Band bottom of a hexagonal array of antidots with space group P6/mmm

A particle in the infinite continuum has H = −∇²/(4π²) + V. The cell is spanned by two unit vectors 120° apart and a perpendicular one of length 0.8. With centres in fractional coordinates, V = 8 in balls of radius 0.16 centred at (1/3, 2/3, 1/2) and (2/3, 1/3, 1/2); and V = 0 elsewhere. Bound its least energy E₀.

Bounds are rounded outwards (lower ones down, upper ones up), and each term in a sum's upper bound is rounded up. Percentage widths come from the printed numbers.

The balls fill f = 2×(4π/3)×0.16³/(0.8×√3/2) ≈ 0.04952881 of the cell. So ⟨V⟩ ≈ 0.3962, its variance is σ² ≈ 3.01285, and 0 ≤ E₀ ≤ 0.397. Wave vectors are listed in the reciprocal basis, so exp(2πi G·r) is periodic for integers G = (h, j, l), and |G|² = (4/3)[h² + hj + j² + 1.171875l²]. The ground state is periodic, and every wave but the constant has kinetic energy t = |G|² ≥ 4/3. Temple's bound is ⟨V⟩ − σ²/(4/3 − ⟨V⟩) ≥ −2.82, no better than min V. Capping all those t at 4/3 lowers H to 4/3 + V minus 4/3 times the projector on the constant. So E is a lower bound if 4/3 + V − E is positive, with harmonic mean at least 4/3. At E = 0.056 that mean is 1/(0.04952881/(4/3 + 7.944) + 0.95047119/(4/3 − 0.056)) ≈ 1.3343.

The Fourier coefficients are V(G) = V f F S, where F = 3(sin x − x cos x)/x³ at x = 2π|G| × radius, and S is the mean of exp(−2πi G·r) over the centres. Let w sum |V(G)|² over a set of equivalent G, so that by Parseval the w total σ². Off the constant, H ≥ t, so by the Schur complement any E below 4/3 with Σ w/(t − E) ≤ ⟨V⟩ − E is a lower bound. Try E = −0.29, with F and w calculated from unrounded values:

G | count | t | x | F | S | w | w/(t + 0.29) ≤
(1, 0, 0) | 6 | 4/3 | 1.16 | 0.872 | −0.5 | 0.1789 | 0.1103
(0, 0, 1) | 2 | 1.5625 | 1.26 | 0.851 | −1 | 0.2273 | 0.1227
(1, 0, 1) | 12 | 139/48 | 1.71 | 0.736 | 0.5 | 0.2554 | 0.0802
(1, 1, 0) | 6 | 4 | 2.01 | 0.650 | 1 | 0.3979 | 0.0928
(2, 0, 0) | 6 | 16/3 | 2.32 | 0.555 | −0.5 | 0.0725 | 0.0129
(1, 1, 1) | 12 | 5.5625 | 2.37 | 0.540 | −1 | 0.5487 | 0.0938
(0, 0, 2) | 2 | 6.25 | 2.51 | 0.495 | 1 | 0.0770 | 0.0118
(2, 0, 1) | 12 | 331/48 | 2.64 | 0.456 | 0.5 | 0.0979 | 0.0137

The remaining 1.1573, or 38% of σ², has t ≥ 91/12 and adds at most 0.1470. The total, 0.6852, is under ⟨V⟩ − E ≥ 0.6862, so E₀ ≥ −0.29, which is worse than 0.056, and even than min V.

Now keep all waves below t = Λ, and write [g] for a function's matrix in them. Schur's bound subtracts ([V²] − [V]²)/(Λ − E) from [V]. Capping the kinetic energy at Λ replaces [V] by [1/(Λ + V − E)]⁻¹ − Λ + E, since a positive g is at least [1/g]⁻¹. Either way, E is a lower bound if t plus that matrix has no eigenvalue below E.

waves | Λ | Ritz (upper) | Schur | capped | width/(⟨V⟩ − E₀) | time
1 | 4/3 | 0.40 | −0.94 | 0.05 | 141% | 3 ms
21 | 4 | 0.195 | −0.235 | 0.112 | 33% | 4 ms
47 | 6.90 | 0.156 | 0.110 | 0.129 | 11% | 6 ms
149 | 14.1 | 0.151 | 0.134 | 0.139 | 4.8% | 24 ms
393 | 26.9 | 0.1494 | 0.1423 | 0.1435 | 2.4% | 0.2 s
977 | 148/3 | 0.1476 | 0.1452 | 0.1454 | 0.88% | 2.3 s

So 0.1454 ≤ E₀ ≤ 0.1476. The table's percentages take ⟨V⟩ − E₀ as 0.2486. From 149 waves on, the width falls about as Λ^−1.4. The Ritz state has kinetic energy 0.091, and 0.71% of its weight in the balls, which fill 5.0%.

Second-order perturbation theory has Σw/t ≈ 0.1342 + 0.1455 + 0.0882 + 0.0995 + 0.0136 + 0.0986 + 0.0123 + 0.0142, plus at most 0.1527. Its energy, in [−0.363, −0.209], is provably too low.

At other strengths:

V scaled by | ⟨V⟩ | capped, one wave | E₀ from 393 waves
−1 | −0.396 | −6.745 | [−3.18, −3.04]
0.25 | 0.099 | 0.040 | [0.0689, 0.0699]
1 | 0.396 | 0.056 | [0.1435, 0.1494]
4 | 1.585 | 0.063 | [0.199, 0.221]